A separable force with a repulsive part

(a) An s wave u(r), with u(0) = 0, has the energy ∫u′² − g(∫Au)² + h(∫Bu)², where A = e^(−r), B = e^(−3r), g = 12 and h = 48. Enclose its lowest energy E₀.
(b) As in (a), with g = 60.

Bounds are rounded outwards (lower ones down, upper ones up), and the test's values are rounded towards 1. Gaps and percentages come from the rounded numbers as printed.

(a) Dropping both positive terms, E₀ ≥ −g∫A² = −12(1/2) = −6. To keep the kinetic energy, let [·, ·] be the form of the inverse of κ² − d²/dr², so that [e^(−ar), e^(−br)] = 1/((a + b)(a + κ)(b + κ)). By Cauchy–Schwarz, E₀ ≥ −κ² exactly when g([A, A] − [A, B]²/(1/h + [B, B])) ≤ 1.

Without the repulsion, κ = 3/2 passes, as g[A, A] = 12(2/25) = 24/25 ≤ 1. So E₀ ≥ −9/4.

At κ = 6/5, [A, A] = 25/242, [A, B] = 25/924 and [B, B] = 25/2646. The test gives 12(25/242 − (25/924)²/(641/21168)) ≤ 0.95, so E₀ ≥ −36/25.

At κ = 9/8, [A, A] = 32/289, [A, B] = 16/561 and [B, B] = 32/3267. The test gives 12(32/289 − (16/561)²/(1601/52272)) ≥ 1.01, so E₀ < −81/64.

So −1.440 ≤ E₀ ≤ −1.265, a gap of 14% of the binding energy. Numerically (uncertified) E₀ ≈ −1.2927. On the same scale the lower bounds −6.000, −2.250 and −1.440 miss it by 364%, 74% and 11%, and the upper by 2.1%.

(b) Dropping both positive terms, E₀ ≥ −g∫A² = −60(1/2) = −30.

Without the repulsion, κ = 5 passes, as g[A, A] = 60(1/72) = 5/6 ≤ 1. So E₀ ≥ −25.

At κ = 9/2, [A, A] = 2/121, [A, B] = 1/165 and [B, B] = 2/675. The test gives 60(2/121 − (1/165)²/(257/10800)) ≤ 0.9, so E₀ ≥ −81/4.

At κ = 4, [A, A] = 1/50, [A, B] = 1/140 and [B, B] = 1/294. The test gives 60(1/50 − (1/140)²/(19/784)) ≥ 1.073, so E₀ < −16.

So −20.3 ≤ E₀ ≤ −16.0, a gap of 24% of the binding energy. Numerically (uncertified) E₀ ≈ −17.60. On the same scale the lower bounds −30.0, −25.0 and −20.3 miss it by 70%, 42% and 15%, and the upper by 9.1%.